Bounds on ground-state correlations in the infinite-U Hubbard model on a chain with triangles, four-rings and three sites per cell at n = 5/6

Spin-½ electrons move on an infinite one-dimensional lattice with sites A, B and C in each cell, and the operators c are projected so that no site is doubly occupied. Each cell's bonds, with the far end's cell offset in brackets, are of three types:
  α: A–B, A–B(1)
  β: B–C, C–B(1)
  γ: C–C(1)
Coordination numbers are 2 for A, and 4 for B and C.

  H = −Σ_bonds t T_ij,

with T_ij = Σ_σ (c†_iσ c_jσ + h.c.) and n_i = n_i↑ + n_i↓. Here t = −1. There are n = 5/6 electrons per site, or 5/2 per cell, and e is the ground-state energy per site. What can be proved about ⟨S(B0)·S(C0)⟩ and ⟨T(A0,B0)⟩, with S_i the spin at i, and about other local means, in any ground state averaged over the translations and point symmetries of H? Sites are named by position, so B1 is site B of cell 1.

Bounds and proved ranges are rounded outwards (lower ends down, upper ends up), and a tiny safety margin can shift even round values. Percentages and ratios come from the printed numbers.

Averaging also over spin rotations changes none of the means bounded here. The state's expectation values (moments) have the given density, and obey four more kinds of constraint. Minimizing and maximizing a mean over all symmetric moments that do so is a semidefinite program, whose dual certifies the range.

Positivity: ⟨O†O⟩ ≥ 0 for every O on one bond, and for all linear combinations of the following. Operators are taken from windows: those of radius 0 to 2, counted in bonds, around the sites A0 B0 hold 2, 6 and 10 sites. The largest supplies c_i. That of radius 1 supplies S_i; n_i; c†_i c_j; c_i c_j; ñ_i c_j; S_i c_j; S_i S_j; S_i c_l. Here a pair i, j is a bond; l is two bonds from i; ñ_i = n_i − 2/3. Adjoints and all spin components are included. Positivity is also imposed for all O on the sites A0 B0 C0 B1 C1. These involve 846 moments and give e ≥ −0.5464.

Energy: a ground state lies below every trial state. Uncorrelated sites, filled at random, have energy 0. A Fermi sea with one fixed spin direction on each site (a net spin of 0.42 per site) gives e ≤ −0.5009. Matrix-product states of bond dimension 16 and 40 give e ≤ −0.5008 and −0.5009, the last with Sᶻ = 5/4 per cell. So the moments' energy is held below −0.5009.

Stationarity: ⟨[H, O]⟩ = 0 for every number-conserving O. A search among O of low degree gave twelve independent equations with no new moments, raising the bound to −0.5453. Examples follow. We write S_ij = ½ c†_i σ c_j + h.c. (σ being the Pauli matrices).
O = Σ_σ c†_iσ c_jσ − h.c., with i = B1, j = A1, gives after merging equivalent terms
  2⟨n(A1)⟩ − 2⟨n(B1)⟩ + ⟨T(A1,C1)⟩ − ⟨T(B1,B2)⟩ + ⟨T(A0,A1)⟩ + ⟨T(C0,A1)⟩ − 0.5⟨n(B1) T(A1,C1)⟩ + 2⟨S(B1)·S(A1,C1)⟩ + 0.5⟨n(A1) T(B1,B2)⟩ − 2⟨S(A1)·S(B1,B2)⟩ − 0.5⟨n(B1) T(A0,A1)⟩ + 2⟨S(B1)·S(A0,A1)⟩ − 0.5⟨n(B1) T(C0,A1)⟩ + 2⟨S(B1)·S(C0,A1)⟩ = 0.
From the best trial state's unrounded means these terms are about 1.85, −1.60, −0.25, 0.24, −0.08, −0.16, 0.12, −0.12, −0.12, 0.12, 0.05, −0.05, 0.08 and −0.08, which cancel to two decimals. Without stationarity, the moments found at the lowest and highest ⟨S(B0)·S(C0)⟩ make it −0.21 and −0.47.
O = Σ_σ c†_iσ c_jσ − h.c., with i = C1, j = B1, gives after merging equivalent terms
  2⟨n(B1)⟩ − 2⟨n(C1)⟩ − ⟨T(A1,C1)⟩ + ⟨T(B1,C1)⟩ + ⟨T(B1,B2)⟩ + ⟨T(B1,C2)⟩ − ⟨T(C1,C2)⟩ − ⟨T(A0,C1)⟩ + 0.5⟨n(B1) T(A1,C1)⟩ − 2⟨S(B1)·S(A1,C1)⟩ − 0.5⟨n(C1) T(B1,B2)⟩ + 2⟨S(C1)·S(B1,B2)⟩ − 0.5⟨n(C1) T(B1,C2)⟩ + 2⟨S(C1)·S(B1,C2)⟩ + 0.5⟨n(B1) T(A0,C1)⟩ − 2⟨S(B1)·S(A0,C1)⟩ − 0.5⟨n(C0) T(B1,C1)⟩ + 0.5⟨n(B1) T(C0,C1)⟩ + 2⟨S(C0)·S(B1,C1)⟩ − 2⟨S(B1)·S(C0,C1)⟩ = 0.
Without stationarity, the moments found at the lowest and highest ⟨S(B0)·S(C0)⟩ make it −0.13 and 0.01.

Stability: the state is a ground state of H − μN for some chemical potential μ, so ⟨O†[H − μN, O]⟩ ≥ 0. This is imposed for linear combinations of one-site operators from the window of radius 1. Since μ is unknown, they have to conserve N. For Hermitian O it is the sum rule ⟨[O, [H, O]]⟩ ≥ 0:
  O = n(B0) gives −2⟨T(A0,B0)⟩ − 2⟨T(B0,C0)⟩ ≥ 0.

The table has the proved ranges as constraints are added, and then as some are weakened again.
constraints | ⟨S(B0)·S(C0)⟩ | ⟨T(A0,B0)⟩ | seconds
single bonds and energy | −0.553 to 0.185 | −0.431 to 0.051 | <0.1
positivity and energy | −0.202 to 0.167 | −0.398 to −0.059 | 6
+ stationarity | −0.182 to 0.155 | −0.333 to −0.068 | 6
+ stability | −0.182 to 0.155 | −0.333 to −0.068 | 6
no energy ceiling | −0.474 to 0.243 | −0.489 to 0.001 | 5
no energy ceiling and no stability | −0.474 to 0.243 | −0.489 to 0.491 | 6
For ⟨S(B0)·S(C0)⟩, stationarity narrows the range by 8.7%. With no ceiling it is 2.1 times as wide. For ⟨T(A0,B0)⟩, stationarity narrows the range by 22%. With no ceiling it is 1.8 times as wide, and there stability cuts 50% of the range.

With all constraints, the proved ranges are these, beside uncertified values.
mean | bonds apart | proved range | best trial state
⟨n(A0)⟩ | 0 | 0.871 to 0.982 | 0.924
⟨n(B0)⟩ | 0 | 0.766 to 0.859 | 0.798
⟨n(C0)⟩ | 0 | 0.680 to 0.850 | 0.779
⟨T(A0,B0)⟩ | 1 | −0.333 to −0.068 | −0.219
⟨T(B0,C0)⟩ | 1 | −0.446 to −0.265 | −0.378
⟨T(C0,C1)⟩ | 1 | −0.563 to −0.163 | −0.309
⟨T(A0,A1)⟩ | 2 | −0.258 to 0.259 | −0.084
⟨T(B0,B1)⟩ | 2 | −0.396 to 0.332 | −0.243
⟨S(B0)·S(C0)⟩ | 1 | −0.182 to 0.155 | 0.146
⟨S(A0)·S(B0)⟩ | 1 | −0.395 to 0.199 | 0.181
⟨S(C0)·S(C1)⟩ | 1 | −0.362 to 0.173 | 0.146
⟨S(A0)·S(C0)⟩ | 2 | −0.461 to 0.183 | 0.176
⟨n(A0) n(B0)⟩ | 1 | 0.650 to 0.821 | 0.725
⟨n(C0) n(C1)⟩ | 1 | 0.382 to 0.699 | 0.583
⟨n(B0) n(C0)⟩ | 1 | 0.522 to 0.640 | 0.585
⟨n(A0) n(A1)⟩ | 2 | 0.709 to 0.967 | 0.851

The sign of the spin correlation is left open for ⟨S(B0)·S(C0)⟩, ⟨S(A0)·S(B0)⟩, ⟨S(C0)·S(C1)⟩ and ⟨S(A0)·S(C0)⟩. The ranges prove, for instance, ⟨n(A0)⟩ > ⟨n(B0)⟩, ⟨n(A0)⟩ > ⟨n(C0)⟩ and ⟨n(A0) n(B0)⟩ > ⟨n(B0) n(C0)⟩. The energy itself is known to 8.9% of the 0.5009 gained over the uncorrelated sites: −0.5453 ≤ e ≤ −0.5009.